Bounding an observable with 2-RDM conditions: 5 electrons in 5 orbitals of the radical [SiH2]NC1=NN1 with its Si–N2–C–N4 dihedral at 180°

The radical CH₄N₃Si (SMILES [SiH2]NC1=NN1, with its heavy atoms numbered from the left), turned about its N2–C bond so that the dihedral Si–N2–C–N4 is 180° (from 178°). Bond lengths in Å: Si–N2 1.76; N2–C 1.32. We keep 5 electrons in 5 atom-centred combinations of ROHF/6-31G* orbitals of the doublet, and freeze the other 40. They are 1 = sp(N2→C), 2 = sp(C→N2), 3 = sp(Si→N2), 4 = sp(N2→Si), 5 = sp(Si).

H = Σ h_pq E_pq + ½ Σ (pq|rs)(E_pq E_rs − δ_qr E_ps), where E_pq = a_p†a_q + b_p†b_q, and a and b annihilate up and down electrons. Our bounds are for this finite model, defined by these rounded integrals, with h_pq = h_qp, (pq|rs) = (qp|rs) = (rs|pq) and all others zero. Repulsion integrals under 3 were replaced by their mean field. All energies are in millihartree.
h11 = −2697, h22 = −2013, h33 = −1578, h44 = −2728, h55 = −1347, h12 = −645, h13 = −84, h14 = −172, h15 = 15, h23 = −77, h24 = −88, h25 = 17, h34 = −394, h35 = −104, h45 = 45
(11|11) = 988, (11|22) = 587, (11|33) = 315, (11|44) = 691, (11|55) = 232, (22|22) = 848, (22|33) = 239, (22|44) = 405, (22|55) = 191, (33|33) = 429, (33|44) = 399, (33|55) = 342, (44|44) = 856, (44|55) = 271, (55|55) = 413
(12|12) = 17, (13|13) = 6, (14|14) = 55, (15|15) = 4, (24|24) = 11, (34|34) = 20, (35|35) = 27, (45|45) = 4
(11|12) = 9, (11|13) = 39, (11|14) = 17, (11|23) = −4, (11|24) = 8, (11|25) = −6, (11|34) = 3, (11|35) = 11, (11|45) = −18, (22|12) = 28, (22|13) = 23, (22|14) = 13, (22|23) = −9, (22|24) = −35, (22|25) = −10, (22|34) = 10, (22|35) = 7, (22|45) = −12, (33|13) = −8, (33|14) = 5, (33|23) = −3, (33|24) = 16, (33|34) = 31, (33|35) = 16, (44|12) = −19, (44|13) = 13, (44|14) = 12, (44|23) = −3, (44|24) = 41, (44|25) = −4, (44|34) = 30, (44|35) = 15, (44|45) = −18, (55|13) = −6, (55|14) = 3, (55|23) = −3, (55|24) = 9, (55|35) = 12
(12|14) = 5, (12|24) = −5, (13|34) = −3, (14|15) = −3, (14|24) = −5, (14|34) = 4, (34|35) = 6, (34|45) = −3, (35|45) = −6

We want two-sided bounds on A = E31, the bond order between sp(N2→C) and sp(Si→N2), in the lowest doublet. Which conditions matter for it? The variational 2-RDM (two-electron reduced density matrix) lower bound, or bootstrap, is a semidefinite program. Its unknowns are the one- and two-body moments (expectation values), and it minimizes ⟨H⟩ under conditions that the true state meets. The moments that it finds, the minimizer, need not be those of any state. They can be taken real, and averaged over spin rotations. For an open shell, averaging over rotations makes the program smaller but the bound weaker. We start with the sum rules ⟨N⟩ = 5, ⟨E_pq N⟩ = 5⟨E_pq⟩ and ⟨S²⟩ = ¾, and with ⟨O†O⟩ ≥ 0 for every O that removes two electrons (the P condition), adds two (Q) or moves one (G). To bound A, we minimize ⟨A⟩ or ⟨−A⟩ instead, with the ceiling ⟨H⟩ ≤ −8577.45, which is just above the energy of the trial state. At each step we try further conditions, going on to larger ones, up to a limit, if none gains much. We shortlist them by their results, and from that list keep the cheapest that narrows the range at least two thirds as much as the best. Tables also give the gain in the energy bound.

For orbital 1, say, α1 = a1†a1, β1 = b1†b1, α1′ = 1 − α1, n1 = E11, m1 = 2 − n1, q1 = n1 − 1, S1 is its spin, and s1 projects on single occupation. A configuration lists the number of electrons in each orbital. We compare with a trial state, here the lowest doublet eigenvector, at −8577.454. Its main configurations, with their weights rounded down, are 11021 29.3%, 11111 22.9%, 20021 13.2%, 20111 12.2%, 02021 9.7%, 02111 6.3%. Numbers are computed in floating point unless they are called proved. Proved bounds are rounded outwards. Unproved energies and gains can be off by 1 in their last digit, as we round them so that they add up. Working uses the printed numbers, an expectation value given without working uses the unrounded moments, and a 0 may be a small number rounded.

The trial state has ⟨A⟩ = 0.0267. Adding λA to H, made Hermitian, would change its energy by λ⟨A⟩ − ½χλ² to second order, with χ = 0.489 per hartree. So actual states with a small extra energy g can shift ⟨A⟩ by about √(2χg). P, Q and G bound the energy by −8578.668, which is g = 1.218 below the ceiling, and that suggests a range of ±0.0345. Diagonalizing H + λA for all λ shows that actual doublet states within that g shift it by −0.0345 and +0.0345 at most.

Step 1. The range is −0.0071 to 0.0620, a width of 0.0691. We always look at the end that is further from the trial state's value. Here that is the upper end, the minimizer of ⟨−A⟩. We show a few of the moments, rounded, in units of 10⁻⁴. We mostly pick ones that differ a lot from the trial state's, or that A or a test below depends on.
moment | meaning | trial state | minimizer
q1q4 | excess electrons in sp(N2→C) times excess electrons in sp(N2→Si) | 250 | 217
S2·S4 | spin correlation of sp(C→N2) and sp(N2→Si) | −41 | −77
S3·S5 | spin correlation of sp(Si→N2) and sp(Si) | 8 | 155
S4·S5 | spin correlation of sp(N2→Si) and sp(Si) | −7 | −142
E31 | an electron from sp(N2→C) to sp(Si→N2) | 267 | 620
E32 | an electron from sp(C→N2) to sp(Si→N2) | 202 | 375
E42 | an electron from sp(C→N2) to sp(N2→Si) | −164 | −434
Against the trial state, the minimizer changes the terms of H that move no electrons by −3.84. Among the others, it saves most on moving an electron from sp(C→N2) to sp(Si→N2) (−3.18), then an electron from sp(N2→C) to sp(Si→N2) (−2.81).

In the first two steps we search separately for broken equations ⟨[H, E_pq]⟩ = 0, and may reserve a numbered test for one of them, even if other kinds of test promise more. To find the other numbered tests, we scan thousands of simple inequalities at the minimizer, and pick a few that it breaks, favouring short ones with a large estimated gain.

(1) An eigenstate's energy doesn't change to first order when sp(Si→N2) is rotated into sp(C→N2), so ⟨[H, E23]⟩ = 0. We write out the commutator's largest terms, with the moments as plain numbers, and add the others last.
⟨[H, E23]⟩ = ⟨−90 E43 + 46 E21 − 93 q3 − 627 E31 + 41 E43n4 − 51 E23E42 + 39 E21m1 + …⟩ = −90(0.8519) + 46(0.9824) − 93(−0.4833) − 627(0.062) + 41(0.6657) − 51(−0.3831) + 39(0.4353) + (−73.02) ≈ −34.62, which is impossible.

(2) An odd number of electrons in sp(N2→C), sp(C→N2) and sp(N2→Si) leaves a net spin. With Y = q1 + q2 + q4 and T = S1 + S2 + S4, Y + 2Tz is odd, so its square is at least 1, and averaging over rotations gives 3Y² + 4T² ≥ 3.
⟨Y²⟩ = ⟨3 − s1 − s2 − s4 + 2 q1q2 + 2 q1q4 + 2 q2q4⟩ = 30000 − 5568 − 5572 − 4208 + 2(−4403) + 2(217) + 2(−255) = 5770
⟨T²⟩ = ⟨¾ s1 + ¾ s2 + ¾ s4 + 2 S1·S2 + 2 S1·S4 + 2 S2·S4⟩ = ¾(5568) + ¾(5572) + ¾(4208) + 2(−4158) + 2(63) + 2(−77) = 3167
⟨3Y² + 4T² − 3⟩ = 3(5770) + 4(3167) − 30000 = −22, which is impossible. The trial state gives 54.

(3) While sp(Si) holds one electron, the other orbitals have spin 0 or 1, to make ½ in all. Then S5·S = ½(S² + S5² − (S − S5)²) is ¾ or −¼. So S5·S ≤ ¾ s5.
⟨S5·S⟩ = ⟨¾ s5 + S1·S5 + S2·S5 + S3·S5 + S4·S5⟩ = ¾(9846) + 114 + (−122) + 155 + (−142) = 7389.5
⟨¾ s5 − S5·S⟩ = ¾(9846) − 7389.5 = −5, which is impossible. The trial state gives 0.1.

Erdahl's T1 condition is ⟨O†O + OO†⟩ ≥ 0 for any sum O of products of three annihilators. The three-body terms cancel. Braces limit O to some orbitals. Three sets in braces give the orbitals for each of O's three factors. We can ask that a few orbitals have a positive reduced density matrix, with only the electron numbers and spins that the other orbitals can complete. Its higher moments are new unknowns, shared with any other condition on those orbitals. The Brillouin conditions are ⟨[H, E_pq]⟩ = 0, which holds in any eigenstate. The stability condition is ⟨[O†, [H, O]]⟩ ≥ 0 for every combination O of the E_pq, which keeps N and S and so can't lower the energy.
A condition's cost is its number of Lagrange multipliers: one for an equation or inequality, and r(r + 1)/2 for each spin block with r rows, which makes 1000 for P, Q and G.
To search for good orbitals for a type of condition, we estimate the gains of many choices for the end that we look at, solve with up to three of the most promising, and list the best for that end. Other candidates may just take the orbitals of a numbered test. In all we solve with 19 conditions, and list 10. From a long list like this one we also drop some at random, but never the best of all for that end.
condition | cost | energy gain | least ⟨A⟩ | greatest ⟨A⟩ | width
(3) alone | 1 | 0.066 | −0.0061 | 0.0612 | 0.0673
(1) alone | 1 | 0.000 | 0.0171 | 0.0380 | 0.0209
(2) alone | 1 | 0.003 | −0.0071 | 0.0619 | 0.0690
(3) for every choice of orbitals | 5 | 0.066 | −0.0061 | 0.0612 | 0.0673
(2) for every choice of orbitals | 10 | 0.003 | −0.0071 | 0.0619 | 0.0690
Brillouin conditions | 10 | 0.000 | 0.0233 | 0.0316 | 0.0083
T1 on {4}{1,2}{2,4,5} | 51 | 0.212 | −0.0042 | 0.0587 | 0.0629
density matrix of {3,4,5} | 103 | 0.383 | −0.0011 | 0.0572 | 0.0583
T1 on {1,2,3,4} | 220 | 0.430 | −0.0009 | 0.0547 | 0.0556
stability condition | 325 | 0.000 | −0.0071 | 0.0620 | 0.0691
The Brillouin conditions close 0% of the energy gap, but 88% of the range. We keep (1) alone.

Step 2. We look at the upper end, the minimizer of ⟨−A⟩.
moment | meaning | trial state | minimizer
S2·S4 | spin correlation of sp(C→N2) and sp(N2→Si) | −41 | −89
S3·S5 | spin correlation of sp(Si→N2) and sp(Si) | 8 | 145
E31 | an electron from sp(N2→C) to sp(Si→N2) | 267 | 380
E32 | an electron from sp(C→N2) to sp(Si→N2) | 202 | 374
E43 | an electron from sp(Si→N2) to sp(N2→Si) | 8583 | 8413

(4) An eigenstate's energy doesn't change to first order when sp(N2→Si) is rotated into sp(Si→N2), so ⟨[H, E34]⟩ = 0.
⟨[H, E34]⟩ = ⟨669 E43 − 417 E43n4 − 347.5 q4 + 347.5 q3 − 376 E43q1 − 49 E13E41 + 19 E21E43 + …⟩ = 669(0.8413) − 417(0.6661) − 347.5(0.5134) + 347.5(−0.5042) − 376(0.0915) − 49(−0.4561) + 19(0.8701) + 38.2 ≈ −25.87, which is impossible.

(5) This tests the amplitude for moving an electron from sp(N2→C) to sp(Si→N2) with the T1 operators u = a1a2a4 and v = a2a3a4, writing (u,v) for ⟨u†v + vu†⟩.
(u,u) = ⟨α1α2α4 + α1′α2′α4′⟩ = ⟨¼ + ¼ q1q2 + ¼ q1q4 + ¼ q2q4 + ⅓ S1·S2 + ⅓ S1·S4 + ⅓ S2·S4⟩ = 2500 + ¼(−4393) + ¼(184) + ¼(−213) + ⅓(−4178) + ⅓(81) + ⅓(−89) ≈ −0.8, which is already impossible
(v,v) = ⟨α2α3α4 + α2′α3′α4′⟩ = ⟨¼ + ¼ q2q3 + ¼ q2q4 + ¼ q3q4 + ⅓ S2·S3 + ⅓ S2·S4 + ⅓ S3·S4⟩ = 2500 + ¼(208) + ¼(−213) + ¼(−5809) + ⅓(71) + ⅓(−89) + ⅓(−3024) = 32.5
(u,v) = ⟨a3†a1 − a3†a1α2 − a3†a1α4⟩ = ⟨⅙ E31 − ⅙ E31q2 − ⅙ E31q4 + ⅙ E21E32 + ⅙ E41E34⟩ = ⅙(380) − ⅙(−191) − ⅙(265) + ⅙(225) + ⅙(−472) ≈ 9.8
For O = 4u − v, (O,O) = 16(−0.8) + 32.5 − 8(9.8) ≈ −59, which is impossible. The trial state gives 1.

T2 is like T1, but for products of a creator followed by two annihilators. Doublet or quartet limits O to that spin. A triangle inequality says that the probabilities of an occupation pattern on three spin orbitals and of its opposite have a nonnegative sum.
We solve with 17 conditions, and list 9.
condition | cost | energy gain | least ⟨A⟩ | greatest ⟨A⟩ | width
(4) alone | 1 | 0.000 | 0.0184 | 0.0362 | 0.0178
Brillouin conditions | 10 | 0.000 | 0.0233 | 0.0316 | 0.0083
(5) for every choice of orbitals | 60 | 0.104 | 0.0173 | 0.0373 | 0.0200
quartet T2 on {2,3}†{1,3,4}{2,3,4} | 78 | 0.127 | 0.0176 | 0.0374 | 0.0198
doublet T1 on {3,5}{4,5}{1,3,5} | 91 | 0.285 | 0.0181 | 0.0366 | 0.0185
T1 on {1,2}{2,4}{2,3,4} | 101 | 0.272 | 0.0180 | 0.0364 | 0.0184
T1 on {1,2,3,4} | 220 | 0.430 | 0.0187 | 0.0353 | 0.0166
all triangle inequalities | 240 | 0.007 | 0.0171 | 0.0379 | 0.0208
stability condition | 325 | 0.000 | 0.0171 | 0.0380 | 0.0209
We keep the Brillouin conditions.

Step 3. We look at the upper end, the minimizer of ⟨−A⟩.
moment | meaning | trial state | minimizer
S1·S5 | spin correlation of sp(N2→C) and sp(Si) | 11 | 117
S2·S5 | spin correlation of sp(C→N2) and sp(Si) | −12 | −133
S3·S5 | spin correlation of sp(Si→N2) and sp(Si) | 8 | 112
E31 | an electron from sp(N2→C) to sp(Si→N2) | 267 | 316
E42 | an electron from sp(C→N2) to sp(N2→Si) | −164 | −148

We solve with 11 conditions, and list 4.
condition | cost | energy gain | least ⟨A⟩ | greatest ⟨A⟩ | width
density matrix of {1,2,4} | 103 | 0.127 | 0.0233 | 0.0311 | 0.0078
T2 on {1,2,3,4}†{1,2}{1,2} | 146 | 0.069 | 0.0233 | 0.0314 | 0.0081
doublet T1 on {1,2,3,4} | 210 | 0.443 | 0.0239 | 0.0304 | 0.0065
T1 on {1,2,3,4} | 220 | 0.472 | 0.0240 | 0.0303 | 0.0063
We keep doublet T1 on {1,2,3,4}.

Step 4. We look at the upper end, the minimizer of ⟨−A⟩. The unit is now 10⁻⁵.
moment | meaning | trial state | minimizer
S1·S2 | spin correlation of sp(N2→C) and sp(C→N2) | −41592 | −41987
S3·S5 | spin correlation of sp(Si→N2) and sp(Si) | 79 | 1013
S4·S5 | spin correlation of sp(N2→Si) and sp(Si) | −74 | −970
E31 | an electron from sp(N2→C) to sp(Si→N2) | 2669 | 3036
E42 | an electron from sp(C→N2) to sp(N2→Si) | −1638 | −1491

(6) This tests the amplitude for moving two electrons from sp(N2→C) and sp(Si→N2) to sp(N2→Si) and sp(Si) with the T1 operators u = a1a2a4, v = a1a2a3 and w = a2a4a5.
(u,u) = ⟨α1α2α4 + α1′α2′α4′⟩ = ⟨¼ + ¼ q1q2 + ¼ q1q4 + ¼ q2q4 + ⅓ S1·S2 + ⅓ S1·S4 + ⅓ S2·S4⟩ = 8
(v,v) = ⟨α1α2α3 + α1′α2′α3′⟩ = ⟨¼ + ¼ q1q2 + ¼ q1q3 + ¼ q2q3 + ⅓ S1·S2 + ⅓ S1·S3 + ⅓ S2·S3⟩ = 57
(w,w) = ⟨α2α4α5 + α2′α4′α5′⟩ = ⟨¼ + ¼ q2q4 + ¼ q2q5 + ¼ q4q5 + ⅓ S2·S4 + ⅓ S2·S5 + ⅓ S4·S5⟩ = 23199
(u,v) = ⟨−a4†a3 + a4†a3α1 + a4†a3α2⟩ = ⟨−⅙ E43 + ⅙ E43q1 + ⅙ E43q2 − ⅙ E13E41 − ⅙ E23E42⟩ = −32
(u,w) = ⟨−a5†a1 + a5†a1α2 + a5†a1α4⟩ = ⟨−⅙ E51 + ⅙ E51q2 + ⅙ E51q4 − ⅙ E21E52 − ⅙ E41E54⟩ = −281
(v,w) = ⟨−a4†a5†a3a1⟩ = ⟨−⅙ E41E53 + ⅙ E51E43⟩ = −763
For O = 20u + 14v + w, (O,O) = 400(8) + 196(57) + 23199 + 560(−32) + 40(−281) + 28(−763) = −12953, which is impossible. The trial state gives 6249.

T2′ extends T2 by letting each of its two squares add its own single annihilators, on any of the same orbitals, to O.
We solve with 9 conditions, and list 6.
condition | cost | energy gain | least ⟨A⟩ | greatest ⟨A⟩ | width
(6) with any coefficients | 6 | 0.037 | 0.0239 | 0.0302 | 0.0063
T1 on {2}{1,5}{3,4} | 46 | 0.046 | 0.0239 | 0.0302 | 0.0063
quartet T1 | 55 | 0.089 | 0.0242 | 0.0298 | 0.0056
density matrices of {1,2,3}, {1,2,5} and {3,4,5} | 309 | 0.318 | 0.0247 | 0.0297 | 0.0050
T2′ on {3,4,5} | 606 | 0.125 | 0.0243 | 0.0302 | 0.0059
density matrix of {1,3,4,5} | 750 | 0.615 | 0.0255 | 0.0282 | 0.0027
We keep the density matrix of {1,3,4,5}.

For comparison, we add whole conditions to P, Q and G in place of ours.
condition | cost | energy gap | width | width with the Brillouin conditions too
all of T1 | 875 | 0.124 | 0.0224 | 0.0022
all of T2′ | 10455 | 0.007 | 0.0065 | 0.0006

For the member of the multiplet with Sz = S, which S₊ annihilates, instead of the average over rotations, P, Q and G alone would cost 2795 and leave an energy gap of 0.504.

For the conditions that we kept, the Lagrange multipliers write A and −A as constants plus terms with nonnegative expectation values (sum-of-squares certificates, too long to print). Rounding them and the trial state, checking in exact arithmetic and rounding the result outwards proves 0.0255 ≤ ⟨A⟩ ≤ 0.0283.